The lowest energy per electron in the attractive Hubbard model on a chain with pentagons and four sites per cell

Spin-½ electrons move on an infinite one-dimensional lattice with sites A, B, C and D in each cell. Each cell's bonds, with the far end's cell offset in brackets, are of three types:
  α: A–D, D–A(1)
  β: B–D, C–D
  γ: B–B(1), C–C(1)
Coordination numbers are 2 for A, 3 for B and C, and 4 for D.

  H = −Σ_bonds t T_ij + Σ_sites U d_i,

with T_ij = Σ_σ (c†_iσ c_jσ + h.c.), n_i = n_i↑ + n_i↓ and d_i = n_i↑ n_i↓. Here t = 1 and U = −8. What is the least x = x_c for which H + xN ≥ 0 at every electron number N? Then −x_c is the infimum of the energy per electron.

Bounds are rounded outwards (lower ones down, upper ones up), and Lanczos's values of Δ up; a tiny safety margin can shift even round values. Percentages come from the printed bounds.

A lower bound on x_c. A pair of energy Δ shows that x_c ≥ −Δ/2. At wave number k the one-electron levels solve ε⁴ + (4 cos k)ε³ − (2 + 2 cos k − 2 cos 2k)ε² − (4 + 12 cos k + 4 cos 2k)ε − 4 − 6 cos k − 4 cos 2k − 2 cos 3k = 0. Apply c†_A↑ c†_A↓ + 2 c†_B↑ c†_B↓ + 2 c†_C↑ c†_C↓ + 3 c†_D↑ c†_D↓, summed over the cells R with phase exp(ikR) at k = 0, to the empty lattice. Lanczos's recursion from this state has the diagonal elements −8, 0, −403/253, ≈−0.31438, ≈−0.47737 and squared couplings 38/3, 506/57, ≈7.9610, ≈11.785. Numbers marked ≈ are rounded from exact fractions, which the later steps use. Two vectors give Δ = −4 − √(16 + 38/3) ≤ −9.3541, and further ones −9.5099, −9.5305 and −9.5344.
A larger basis has every configuration, up to translation, that H reaches in a few steps from a pair within one site. With 160 of them, the lowest Δ is about −9.537 at k = 0, −9.503 at π/6, −9.415 at π/3, −9.307 at π/2, −9.203 at 2π/3, −9.122 at 5π/6 and −9.090 at π. At k = 0 the proved bounds are:
steps | configurations | x_c is at least
1 | 16 | 4.6806
2 | 42 | 4.7591
3 | 70 | 4.7673
4 | 98 | 4.7683
6 | 160 | 4.7684
Going on to 352 configurations adds nothing at this precision.
One electron at k = 0 has energy at most −3.1027, so x_c ≥ 3.1027, which is no better.

An upper bound. Spread the terms of one cell of H + xN over equivalent places in a cluster operator h, or in several (I, II, …). The whole is then a positive sum of symmetric copies of these, so if the empty state is lowest in each, it is an exact ground state. The table has the least x for which this was proved, with each type of term's total shared equally and with the shares optimized. In equal sharing, each of several clusters counts once for every symmetric copy that it has per cell. The equivalent sites are B ~ C. Sites are named by position, so B1 is site B of cell 1.
row | sites | bonds | equal weights | optimized | excess over 4.7684 | seconds
(a) | B0 D0; A0 D0; B0 B1 | 1β; 1α; 1γ | 6.001 | 5.675 | 19% | <0.1
(b) | A0 B0 D0; B0 D0 B1 | 1α 1β; 1β 1γ | 5.799 | 5.307 | 11% | 0.1
(c) | B0 D0 B1; D0 A1 D1 | 1β 1γ; 2α | 5.502 | 5.272 | 11% | 0.1
(d) | B0 D0 A1 B1 | 1α 1β 1γ | 5.413 | 5.223 | 9.5% | <0.1
(e) | B0 D0 A1 B1 D1 | 2α 2β 1γ | 5.127 | 5.127 | 7.5% | <0.1
(f) | B0 A1 B1 D1 B2 | 1α 1β 2γ | 5.717 | 5.122 | 7.4% | 0.1
(g) | B0 C0 D0 A1 B1 D1 | 2α 3β 1γ | 5.770 | 5.055 | 6.0% | 0.3
(h) | B0 D0 A1 B1 D1 B2 | 2α 2β 2γ | 5.234 | 4.981 | 4.5% | 0.3
(i) | B0 C0 D0 A1 B1 C1 D1 | 2α 4β 2γ | 5.043 | 5.043 | 5.8% | 0.4
(j) | B0 B1 D1 A2 B2 D2 B3 | 2α 2β 3γ | 5.383 | 4.949 | 3.8% | 0.8

Row (a), with sites numbered from 1 as listed, has bonds β 12 in I, α 12 in II and γ 12 in III. At x = 5.68, take
  h on I = −2 T_12 − 6.13 d_1 − 6.688 d_2 + 4.185 n_1 + 4.184 n_2.
  h on II = −2 T_12 − 8 d_1 − 1.312 d_2 + 5.68 n_1 + 1.496 n_2.
  h on III = −2 T_12 − 9.87(d_1 + d_2)/2 + 7.175(n_1 + n_2)/2.
With 1, 2, … electrons the lowest levels are all positive: about 2.18, 0.007, 4.13, 3.92 on I; 0.69, 0.007, 3.75, 5.04 on II; 1.59, 0.008, 3.83, 4.48 on III. So x_c ≤ 5.68. The table's 5.675 has a separate certificate, not shown, with less rounded coefficients.

Row (b) has bonds α 13, β 23 in I and β 12, γ 13 in II. At x = 5.31, take
  h on I = −2 T_13 − 0.811 T_23 − 8 d_1 + 0.426 d_2 − 7.771 d_3 + 5.31 n_1 + 0.165 n_2 + 4.792 n_3.
  h on II = −1.189 T_12 − 2 T_13 − 12.794 d_1 − 3.632 d_3 − 0.229 d_2 + 7.774 n_1 + 2.681 n_3 + 0.518 n_2.
The levels are all positive: about 0.002, 0.004, 0.46, 1.12, 4.35, 5.19 on I; 0.28, 0.004, 0.69, 0.93, 4.58, 5.29 on II. So x_c ≤ 5.31. The table's 5.307 has a separate certificate.

Row (g) has bonds α 34 46, β 13 23 56, γ 15. At x = 5.06, take
  h = −1.28 T_34 − 0.72 T_46 − 1.104 T_13 − 0.449 T_23 − 0.447 T_56 − 2 T_15 − 8 d_4 − 9.742 d_1 + 0.093 d_2 − 6.351 d_5 − 7.266 d_3 − 0.734 d_6 + 5.06 n_4 + 5.951 n_1 + 0.058 n_2 + 4.111 n_5 + 4.393 n_3 + 0.667 n_6.
The levels are all positive: about 0.004, 0.007, 0.05, 0.14, 0.48, 0.58, 1.47, 1.68, 4.28, 4.57, 8.21, 8.48. So x_c ≤ 5.06. The table's 5.055 has a separate certificate.

Row (h) has bonds α 23 35, β 12 45, γ 14 46. At x = 4.99, take
  h = −0.81 T_23 − 1.19 T_35 − 0.478 T_12 − 1.522 T_45 − 1.226 T_14 − 0.774 T_46 − 8 d_3 − 3.963 d_1 − 12.3 d_4 + 0.263 d_6 − 1.762 d_2 − 6.238 d_5 + 4.99 n_3 + 2.541 n_1 + 7.332 n_4 + 0.107 n_6 + 1.194 n_2 + 3.796 n_5.
The levels are all positive: about 0.007, 0.01, 0.08, 0.28, 0.49, 0.78, 1.43, 1.73, 4.04, 4.36, 7.39, 7.92. So x_c ≤ 4.99. The table's 4.981 has a separate certificate.

Row (j) is best, and equal weights reach only 5.043. Result: 4.7684 ≤ x_c ≤ 4.949. So no larger complex can lie more than 0.1806 per electron below the best of the trial states. The upper bound comes from row (j), by a separate certificate that is not shown.